Checking a proposed bound for the XYZ model on a star with four arms

Each site has a spin ½ with Pauli matrices X, Y, Z, and a string is a product of these. A bound on the lowest eigenvalue E₀ is claimed by adding the numbered lines. Is the proof sound, and is the claim true?
  (a) H = −X₁X₂ − X₁X₃ − X₁X₄ − X₁X₅ − Y₁Y₂ − Y₁Y₃ − Y₁Y₄ − Y₁Y₅ + 4Z₁Z₂ + 4Z₁Z₃ + 4Z₁Z₄ + 4Z₁Z₅
    (1) −X₁X₂ + 4Z₁Z₃ − Y₁Y₄ ≥ −4, as when one string is ±1 the rest have mean 0
    (2) 4Z₁Z₂ − X₁X₃ − Y₁Y₅ ≥ −4, as when one string is ±1 the rest have mean 0
    (3) −Y₁Y₂ + 4Z₁Z₄ − X₁X₅ ≥ −4, as when one string is ±1 the rest have mean 0
    (4) −Y₁Y₃ − X₁X₄ + 4Z₁Z₅ ≥ −4, as when one string is ±1 the rest have mean 0
    Claim: E₀ ≥ −16
  (b) H = −3X₁X₂ − 3X₁X₃ − 3X₁X₄ − 3X₁X₅ + Y₁Y₂ + Y₁Y₃ + Y₁Y₄ + Y₁Y₅ + 2Z₁Z₂ + 2Z₁Z₃ + 2Z₁Z₄ + 2Z₁Z₅
    (1) −3X₁X₄ + Y₁Y₄ + 2Z₁Z₄ ≥ −4, as the strings commute, and their product keeps the three terms from all being negative
    (2) −3X₁X₅ + Y₁Y₅ + 2Z₁Z₅ ≥ −4, as one term is frustrated
    (3) −3X₁X₂ + 2Z₁Z₃ ≥ −√13, as these anticommute
    (4) 2Z₁Z₂ − 3X₁X₃ + Y₁Y₃ ≥ −√14, as these anticommute
    (5) Y₁Y₂ ≥ −1
    Claim: E₀ ≥ −9 − √13 − √14

Proved bounds are rounded outwards (lower ones down, upper ones up). Percentages come from the rounded numbers as printed.

(a) Line by line:
(1) (−X₁X₂ + 4Z₁Z₃ − Y₁Y₄)² = 18, so the minimum is −3√2, not −4. It is reached where no one string is ±1.
(2) (4Z₁Z₂ − X₁X₃ − Y₁Y₅)² = 18, so the minimum is −3√2, not −4. It is reached where no one string is ±1.
(3) (−Y₁Y₂ + 4Z₁Z₄ − X₁X₅)² = 18, so the minimum is −3√2, not −4. It is reached where no one string is ±1.
(4) (−Y₁Y₃ − X₁X₄ + 4Z₁Z₅)² = 18, so the minimum is −3√2, not −4. It is reached where no one string is ±1.
The left sides add up to H. With lines (1), (2), (3) and (4) corrected, the argument proves only E₀ ≥ −3√2 − 3√2 − 3√2 − 3√2 = −12√2 ≥ −16.9706, against the claimed −16.

For an upper bound, start from the uniform mixture with Z₁Z₂ = Z₁Z₃ = Z₁Z₄ = Z₁Z₅ = −1. With c = cos θ and s = sin θ, U = exp(iθG/2) has U†PU = cP + i·sPG if P anticommutes with G. Apply U in turn for
  G = Y₁X₄Z₅, c₁ = 40/41, s₁ = 9/41
  G = Y₁X₂Z₃, c₂ = 40/41, s₂ = 9/41
  G = Y₁X₃Z₅, c₃ = 40/41, s₃ = 9/41
  G = Y₁Z₂X₅, c₄ = 40/41, s₄ = 9/41
Only products of the fixed strings have nonzero means in the starting state, so ⟨X₁X₂⟩ = c₁s₂c₃ = 14400/68921, ⟨X₁X₃⟩ = c₁c₂s₃c₄ = 576000/2825761, ⟨X₁X₄⟩ = s₁c₂c₃c₄ = 576000/2825761, ⟨X₁X₅⟩ = c₁c₃s₄ = 14400/68921, ⟨Y₁Y₂⟩ = s₂c₄ = 360/1681, ⟨Y₁Y₃⟩ = s₃ = 9/41, ⟨Y₁Y₄⟩ = s₁ = 9/41, ⟨Y₁Y₅⟩ = c₂s₄ = 360/1681, ⟨Z₁Z₂⟩ = −c₁c₃c₄ = −64000/68921, ⟨Z₁Z₃⟩ = −c₁c₂c₄ = −64000/68921, ⟨Z₁Z₄⟩ = −c₂c₃c₄ = −64000/68921, ⟨Z₁Z₅⟩ = −c₁c₂c₃ = −64000/68921. This gives ⟨H⟩ = −14400/68921 − 576000/2825761 − 576000/2825761 − 14400/68921 − 360/1681 − 9/41 − 9/41 − 360/1681 + 4·(−64000/68921) + 4·(−64000/68921) + 4·(−64000/68921) + 4·(−64000/68921) ≤ −16.5504. That is below the claimed bound, so the claim is false.

Hence −16.9706 ≤ E₀ ≤ −16.5504, a gap of 2.5% of the trial energy's depth below the spectrum's mean (at 0). Numerically (uncertified) E₀ ≈ −16.6491, so the lower bound has 77% of the slack.

(b) Line by line:
(1) (−X₁X₄)(Y₁Y₄) = Z₁Z₄, so when the first two terms are negative the third is positive. The cheapest term to give up leaves −4.
(2) (−X₁X₅)(Y₁Y₅) = Z₁Z₅, so when the first two terms are negative the third is positive. The cheapest term to give up leaves −4.
(3) (−3X₁X₂ + 2Z₁Z₃)² = 13, so the minimum is −√13.
(4) X₁X₃ and Y₁Y₃ commute, and leave the cross term 2(−3X₁X₃)(Y₁Y₃) = 6Z₁Z₃. The square is 14 + 6Z₁Z₃, so the minimum is −2√5, not −√14.
(5) (Y₁Y₂)² = 1, so the minimum is −1.
The left sides add up to H. With line (4) corrected, the argument proves only E₀ ≥ −4 − 4 − √13 − 2√5 − 1 = −9 − 2√5 − √13 ≥ −17.0777, against the claimed −9 − √13 − √14 ≈ −16.3472.

For an upper bound, take these blocks side by side (unnormalized, with Z = 1 on ↑):
  4|↑↑↑⟩ + 4|↑↑↓⟩ + 4|↑↓↑⟩ + 5|↑↓↓⟩ + 5|↓↑↑⟩ + 4|↓↑↓⟩ + 4|↓↓↑⟩ + 4|↓↓↓⟩ on sites 1, 3 and 4, with ⟨X₁⟩ = ⟨X₁X₃⟩ = ⟨X₁X₄⟩ = 72/73, ⟨Y₁⟩ = ⟨Z₁⟩ = 0, ⟨Y₁Y₃⟩ = ⟨Y₁Y₄⟩ = 8/73, ⟨Z₁Z₃⟩ = ⟨Z₁Z₄⟩ = −9/73
  |↑⟩ + |↓⟩ on site 2, with ⟨X₂⟩ = 1, ⟨Y₂⟩ = ⟨Z₂⟩ = 0
  |↑⟩ + |↓⟩ on site 5, with ⟨X₅⟩ = 1, ⟨Y₅⟩ = ⟨Z₅⟩ = 0
A term's mean is the product of its parts' means in the blocks. This gives ⟨H⟩ = −3·(72/73) − 3·(72/73) − 3·(72/73) − 3·(72/73) + 8/73 + 8/73 + 2·(−9/73) + 2·(−9/73) = −884/73 ≤ −12.1095. That does not contradict the claim.

On any set of mutually anticommuting strings P, Σ⟨P⟩² ≤ 1, because the operator Σ⟨P⟩P has the mean Σ⟨P⟩² and squares to that same number. These inequalities can be added with weights. The weighted sets
  1 × {X₁X₄, Y₁Y₃, Z₁Z₂}
  1 × {X₁X₅, Y₁Y₂, Z₁Z₄}
  1 × {X₁X₃, Y₁Y₄, Z₁Z₅}
  1 × {X₁X₂, Y₁Y₅, Z₁Z₃}
add up to ⟨X₁X₂⟩² + ⟨X₁X₃⟩² + ⟨X₁X₄⟩² + ⟨X₁X₅⟩² + ⟨Y₁Y₂⟩² + ⟨Y₁Y₃⟩² + ⟨Y₁Y₄⟩² + ⟨Y₁Y₅⟩² + ⟨Z₁Z₂⟩² + ⟨Z₁Z₃⟩² + ⟨Z₁Z₄⟩² + ⟨Z₁Z₅⟩² ≤ 4. By Cauchy–Schwarz, with each squared coupling divided by its coefficient in that sum,
  ⟨H⟩² ≤ 4·(9 + 9 + 9 + 9 + 1 + 1 + 1 + 1 + 4 + 4 + 4 + 4) = 224,
so E₀ ≥ −4√14 ≥ −14.9667. The claim is true, though its proof was not sound.

Hence −14.9667 ≤ E₀ ≤ −12.1095, a gap of 24% of the trial energy's depth below the spectrum's mean (at 0). Numerically E₀ ≈ −12.2982, so the lower bound has 93% of the slack.